A moment bootstrap for the ionic Hubbard model on a two-dimensional net with hexagons and four sites per cell at n = 1

Spin-½ electrons move on an infinite two-dimensional lattice with sites A, B, C and D in each cell. Each cell's bonds, with the far end's cell offset in brackets, are of three types:
  α: A–B, B–A(1,0)
  β: A–C, C–A(0,1)
  γ: C–D, D–C(1,0)
Coordination numbers are 4 for A and C, and 2 for B and D.

  H = −Σ_bonds t T_ij + Σ_sites [(U/2) q_i² + ε q_i],

with T_ij = Σ_σ (c†_iσ c_jσ + h.c.) and q_i = n_i − 1. Here t = 1 and U = 6; ε = 1 on A and D; ε = −1 on B and C. There is n = 1 electron per site, and e is the ground-state energy per site. Which families of operators raise the lower bound on e most?

Bounds on e are rounded outwards (lower ones down, upper ones up). Gaps and percentages come from the rounded bounds.

For any operators O_a, the matrix ⟨O_a† O_b⟩ is positive semidefinite. The expectation values (moments) of a ground state averaged over the symmetries of H, particle–hole included, obey this. So the least energy of all symmetric moments that do, and that have the given density, is a lower bound, which a sum of squares certifies. Sites are named by position, so B10 is site B of cell (1,0). The equations of motion
  [c↑(A11), H] = −[c↑(B01) + c↑(C10) + c↑(B11) + c↑(C11)] + c↑(A11) + 6(n↓(A11) − ½) c↑(A11),
  [c↑(B00), H] = −[c↑(A00) + c↑(B00) + c↑(A10)] + 6(n↓(B00) − ½) c↑(B00),
  [c↑(C10), H] = −[c↑(D00) + c↑(A10) + c↑(C10) + c↑(D10) + c↑(A11)] + 6(n↓(C10) − ½) c↑(C10)
suggest which O to try.

Positive density matrices on single bonds, kept throughout, give e ≥ −1.9117. At that optimum the amplitudes g = ⟨c†_i↑ c_j↑⟩ around site A have Σg² = 4 × 0.4479² ≈ 0.802, above Pauli's limit ⟨n↑⟩(1 − ⟨n↑⟩) = 0.442 × 0.558 ≈ 0.247. Operators are taken from windows: those of radius 0 to 2, counted in bonds, around the sites A00 C00 hold 2, 8 and 18 sites. Taking as O every c_i and c†_i in the largest window gives −1.3103. That optimum has Σg² = 2 × 0.2704² + 2 × 0.2213² ≈ 0.244. The site is empty, spin up, spin down or doubly occupied with probabilities 0.067, 0.4565, 0.4565 and 0.020, for which Cauchy–Schwarz allows 0.4565(√0.067 + √0.020)² ≈ 0.073, so no state has these moments. Adding b_iσ = (2n_i,−σ − 1)c_iσ gives −0.7693. With windows of radius 0, 1 and 2 this bound is −1.9117, −0.8790 and −0.7693.

Upper bounds come from trial states. Uncorrelated sites, filled at random so as to minimize just the on-site terms, have energy 0. A Hartree–Fock state (local spins up to 0.44, hardly any net spin) gives e ≤ −0.5043. Separate strips holding 11/12 of the bonds, in matrix-product states of bond dimension 120, give e ≤ −0.5354. A gap is the distance from a lower bound to −0.5354, relative to the energy 0.5354 gained over the uncorrelated sites.

Each round now tries every remaining family and keeps the best. One-site operators fill the window of radius 2, and the others that of radius 1, which has 7 bonds. Here a pair i, j is a bond; a triple i, j, k is any three connected sites; l is two bonds from i; S is the spin. Adjoints and all spin components are included. The 4-site ρ is the density matrix of the sites A00 B00 C00 D00. A ground state also has ⟨[H, O]⟩ = 0, which is tried for number-conserving O of low degree whose equation needs no new moments. Trials above a size limit were skipped. Each entry is the rise of the rounded lower bound, in percent of the distance 0.2339 from −0.7693 to the upper bound, and 0 stands for anything under 0.05.
family | new moments at first | round 1 | round 2 | round 3 | round 4 | round 5
{n_i, n_i², S_i, c†_i c_j} | 188 | 0 | 0 | 0 | 0.1 | 0.1
{c_i c_i, c_i c_j} | 58 | 0 | 0 | 0 | 0 | 0
q_i c_j | 105 | 8.8 | 0.9 | 0.5 | 1.0 | 1.5
S_i c_j | 118 | 21.7 | kept | kept | kept | kept
c†_i c_j c_j | 104 | 1.6 | 1.3 | 0.4 | 0.9 | 0.9
S_i S_j | 18 | 0 | 0 | 0 | 0 | 0
{c†_i b_j, b†_i b_j} | 145 | 0 | 0 | 0 | 0 | 0
S_i b_j | 118 | 14.3 | 7.9 | kept | kept | kept
c†_i c_j c_k | 767 | 3.5 | 3.2 | 1.8 | kept | kept
q_i q_j c_k | 522 | 0 | 0 | 0 | not tried | not tried
c_i c_l | 42 | 0 | 0 | 0 | 0 | 0
4-site ρ | 483 | 0 | 1.5 | 1.0 | not tried | not tried
⟨[H, O]⟩ = 0 | 0 | 0 | 0.2 | 0.2 | 2.0 | kept
Once c†_i c_j c_k is in, the gain from ⟨[H, O]⟩ = 0 grows from 0.2% to 2.0%. Once S_i c_j is in, the gain from 4-site ρ grows from 0% to 1.5%. Most of what q_i c_j offered in round 1 is also supplied by S_i c_j.

In the ladder each row adds to those above it. The last columns are some uncertified means at one optimum. Sums and limits use their unrounded values.
added | moments | largest matrix | seconds for this solve alone | lower bound | gap | T_ij on α | T_ij on β | T_ij on γ | S_i·S_j on α | S_i·S_j on β | Σg² | its Cauchy–Schwarz limit
bonds only | 22 | 4 | <0.1 | −1.9117 | 257% | 1.791 | 1.791 | 1.791 | −0.527 | −0.527 | 0.802 | 0.201
c_i | 46 | 18 | <0.1 | −1.3103 | 145% | 1.082 | 0.885 | 1.082 | −0.685 | −0.626 | 0.244 | 0.073
b_i | 101 | 36 | <0.1 | −0.7693 | 44% | 0.854 | 0.684 | 0.854 | −0.491 | −0.375 | 0.150 | 0.157
S_i c_j | 219 | 50 | 0.1 | −0.7186 | 34% | 0.868 | 0.656 | 0.868 | −0.289 | −0.185 | 0.148 | 0.173
S_i b_j | 365 | 64 | 0.4 | −0.7001 | 31% | 0.857 | 0.668 | 0.857 | −0.282 | −0.178 | 0.148 | 0.175
c†_i c_j c_k | 1401 | 136 | 8 | −0.6960 | 30% | 0.860 | 0.663 | 0.860 | −0.274 | −0.158 | 0.147 | 0.176
⟨[H, O]⟩ = 0 | 1401 | 136 | 9 | −0.6913 | 29% | 0.851 | 0.660 | 0.851 | −0.275 | −0.148 | 0.145 | 0.175
q_i c_j | 1586 | 150 | 8 | −0.6877 | 28% | 0.850 | 0.657 | 0.850 | −0.278 | −0.144 | 0.144 | 0.175
A spin with four neighbours has Σ_j S_i·S_j ≥ −1.5. In the row 'b_i', site A holds a spin with probability 0.787, which allows −1.181, yet the sum is −1.732. The later rows respect this to 0.01 at that site.

From the bound −0.6877 after round 5, leaving out c_i costs 0.0723; b_i costs 0.0708; S_i c_j costs 0.0275; c†_i c_j c_k costs 0.0108; S_i b_j costs 0.0078; ⟨[H, O]⟩ = 0 costs 0.0059; q_i c_j costs 0.0036.

The gap 0.1523 of the best bound splits among the terms of H by the difference of their uncertified means:
term | coefficient per site | mean in the bound | in the best trial state | part of the gap
q_i² on A | 0.75 | 0.24425 | 0.19102 | −0.0399
q_i on A | 0.25 | −0.10871 | −0.08903 | 0.0049
q_i² on B | 0.75 | 0.14298 | 0.12614 | −0.0126
q_i on B | −0.25 | 0.07152 | 0.06139 | 0.0025
q_i² on C | 0.75 | 0.24425 | 0.19102 | −0.0399
q_i on C | −0.25 | 0.10871 | 0.08903 | 0.0049
q_i² on D | 0.75 | 0.14298 | 0.12614 | −0.0126
q_i on D | 0.25 | −0.07152 | −0.06139 | 0.0025
T_ij on α bonds | −0.5 | 0.84985 | 0.69871 | 0.0756
T_ij on β bonds | −0.5 | 0.65706 | 0.47460 | 0.0912
T_ij on γ bonds | −0.5 | 0.84985 | 0.69871 | 0.0756
These approximate parts add up to 0.1522.

Result: −0.6877 ≤ e ≤ −0.5354, a gap of 28%. The best mean-field energy found, −0.5043, is too high by 0.0311 to 0.1834.